Error bounds on the N–P midpoint density in cis-HNPH

HNPH is a chain H–N–P–H′ with dihedral angle τ (0° is cis), with z pointing from N to P and H in the yz plane on the +y side. It has N–H = 1.03 Å, N–P = 1.58 Å, P–H′ = 1.47 Å, ∠HNP = 117°, ∠H′PN = 106° and τ = 0°. Ĥ is the Coulomb Hamiltonian of 8 electrons (16 more are frozen) in 8 orbitals: 8a′² 9a′² 2a″² 10a′² of Hartree–Fock (RHF) in cc-pVDZ, and the 4 virtual combinations closest to the STO-3G space. Its rounded integrals define a finite-basis problem, not the continuum one. Energies are in mEh, with totals counted from E(RHF) = −396.301 Eh. The Fock levels are 8a′ −628 (38% on N), 9a′ −467 (68% on N), 2a″ −419 (60% on N), 10a′ −391 (51% on P), 3a″ 152 (60% on P), 11a′ 386 (53% on P), 12a′ 519 (52% on P) and 13a′ 630. Percentages are uncertified weights of orbitals on atoms and, below, of vectors in excitations i → a of the RHF determinant (only the largest are listed).

ψ is the lowest of 924 ¹A′ states (in Cs), and A is the N–P midpoint density, the density of all electrons halfway between those nuclei (in a₀⁻³). Operators are projected on these states. Enclose ⟨A⟩ in ψ from the means E, a and standard deviations σ, Δ of Ĥ, A in trial states φ: configuration interaction truncated by excitation rank. A sharp floor under the second level may be used. Bounds are rounded outwards. Widths are taken from the printed bounds; other table entries, intermediate steps and diagnostics use unrounded values.

As an exception, ratios quoted in the text come from the printed numbers. Bounds on sin θ are rounded up, and the worst-case cos θ down.

The one-electron matrix of A has the rounded eigenvalues 0 (×7), 0.056, and the frozen electrons add 0.1357. Filling the unrounded ones from either end with 4 pairs gives A₋ = 0.135 ≤ A ≤ A₊ = 0.248. Shell by shell, RHF gives 0.13572 (frozen electrons) + 2×0.02337 (8a′) + 2×0.02681 (9a′) + 2×0.00002 (10a′) ≈ 0.2361. The determinant's Δ² = 2×0.0106² (9a′ → 12a′) + 2×0.00988² (8a′ → 12a′) + 2×0.00603² (9a′ → 11a′) + 2×0.00563² (8a′ → 11a′) + 2×0.00273² (9a′ → 13a′) + 2×0.00255² (8a′ → 13a′) + … ≈ 0.0241², and its σ² = 300² is 20% 2a″² → 3a″², 18% 9a′ 2a″ → 3a″ 12a′ and 11% 8a′ 2a″ → 3a″ 13a′. The second ¹A′ level (81% 2a″ → 3a″), rounded down, is β = 288. A verified Cholesky factorization of Ĥ − β plus a rank-one term proves that only ψ lies below it (this step needs the whole matrix, and is not timed below).

Write ψ = φ cos θ + χ sin θ, with χ ⊥ φ. Any admixture of levels above β adds to the spread of φ's energy, so (Temple, Eckart) tan θ ≤ σ/(β − E), which for CISD is 87.76/(288 + 68.7): at worst, sin θ = 0.2390 and cos θ = 0.9710. If B ⪰ 0 has mean b in φ, Cauchy–Schwarz gives ⟨B⟩ ≥ ⟨ψ|B|φ⟩²/b ≥ (b cos θ − Δ sin θ)²/b for a positive bracket (Weinhold). Here a = 0.2351 and Δ = 0.02457. For B = A − 0.135 the bracket is 0.1001×0.9710 − 0.02457×0.2390 = 0.0913, so ⟨A⟩ ≥ 0.135 + 0.0913²/0.1001 ≈ 0.218. For B = 0.248 − A the bracket is 0.0129×0.9710 − 0.02457×0.2390 = 0.0067, so ⟨A⟩ ≤ 0.248 − 0.0067²/0.0129 ≈ 0.245.

The same steps for each trial state, with the milliseconds taken to find it, give:
φ | dimension | ms | E | σ | a | Δ | sin θ ≤ | lower | upper
RHF | 1 | <0.1 | 0.0 | 300 | 0.2361 | 0.0241 | 0.722 | 0.162 | A₊
CISD | 87 | 0.4 | −68.7 | 87.8 | 0.2351 | 0.0246 | 0.239 | 0.218 | 0.245
CISDT | 299 | 3 | −69.4 | 77.2 | 0.2348 | 0.0248 | 0.212 | 0.220 | 0.244
CISDTQ | 625 | 20 | −72.0 | 14.2 | 0.2348 | 0.0248 | 0.0395 | 0.2326 | 0.2367
CISDTQ5 | 837 | 43 | −72.0 | 9.25 | 0.2347 | 0.0248 | 0.0257 | 0.2334 | 0.2360
CISDTQ56 | 913 | 59 | −72.1 | 0.845 | 0.23474 | 0.0248 | 0.00235 | 0.23462 | 0.23486

The RHF value, 0.236115, is first excluded by CISDTQ5, and CISDTQ56 proves that correlation in this space lowers ⟨A⟩ by 0.00125 to 0.00150 a₀⁻³. The width at CISDTQ56 is 18% of 0.00137, the distance from RHF's 0.23611 to the uncertified true 0.23474.

Diagonalization (uncertified) gives E₀ = −72.07 and ⟨A⟩ = 0.234740, and locates the slack. For some of the trial states, the table compares the bound on sin θ that an exact E₀ would allow with the true value, and then shows what the error χ is made of and how much it changes ⟨A⟩:
φ | E − E₀ | Eckart's √((E − E₀)/(β − E₀)) | true sin θ | χ | unsigned cosine of χ and (A − a)φ | linear term, sin 2θ ⟨χ, Aφ⟩ | ⟨A⟩ − a
CISD | 3.4 | 0.098 | 0.042 | 66% quadruples | 0.12 | −0.00024 | −0.00031
CISDT | 2.6 | 0.086 | 0.036 | 90% quadruples | 0.020 | −3.6×10⁻⁵ | −9.5×10⁻⁵
CISDTQ | 0.063 | 0.014 | 0.0046 | 61% 5-fold excitations | 0.043 | −9.7×10⁻⁶ | −1.1×10⁻⁵
CISDTQ5 | 0.025 | 0.0084 | 0.0027 | 97% 6-fold excitations | 0.0064 | −8.6×10⁻⁷ | −1.4×10⁻⁶
CISDTQ56 | 0.00016 | 0.00068 | 0.00020 | 61% 7-fold excitations | 0.0022 | −2.1×10⁻⁸ | −2.4×10⁻⁸

At CISDT, the bound on sin θ is 5.9 times the truth: it allows for an error only 360 above E₀, while the root-mean-square excitation is 2130. For CISDT, (A − a)φ is 85% singles and χ mainly quadruples, and taking the two as parallel overstates the linear term 50-fold.

With CISDTQ56's sin θ ≤ 0.00235, the same quantity at some other places is bounded too:
place | range | RHF | a | Δ | lower | upper
N–H | [0.268, 0.555] | 0.4057 | 0.40412 | 0.0960 | 0.40366 | 0.40458
P–H′ | [0.065, 0.225] | 0.1471 | 0.14710 | 0.0518 | 0.14685 | 0.14735

This proves the order P–H′ < N–P < N–H.

Varying N–P, with new orbitals, CISDTQ56 gives:
N–P | β − E | σ | sin θ ≤ | range | a | Δ | lower | upper
1.40 Å | 425 | 0.486 | 0.00115 | [0.216, 0.327] | 0.320008 | 0.0180 | 0.319966 | 0.320050
1.58 Å | 360 | 0.845 | 0.00235 | [0.135, 0.248] | 0.23474 | 0.0248 | 0.23462 | 0.23486
1.80 Å | 290 | 1.47 | 0.00508 | [0.073, 0.179] | 0.16041 | 0.0266 | 0.16013 | 0.16068
2.10 Å | 218 | 2.83 | 0.0130 | [0.031, 0.1124] | 0.0955 | 0.0215 | 0.0949 | 0.0961
2.50 Å | 116 | 3.52 | 0.0303 | [0.0112, 0.0555] | 0.0460 | 0.0119 | 0.0452 | 0.0468

So ⟨A⟩ falls at each step from 1.40 Å to 2.50 Å.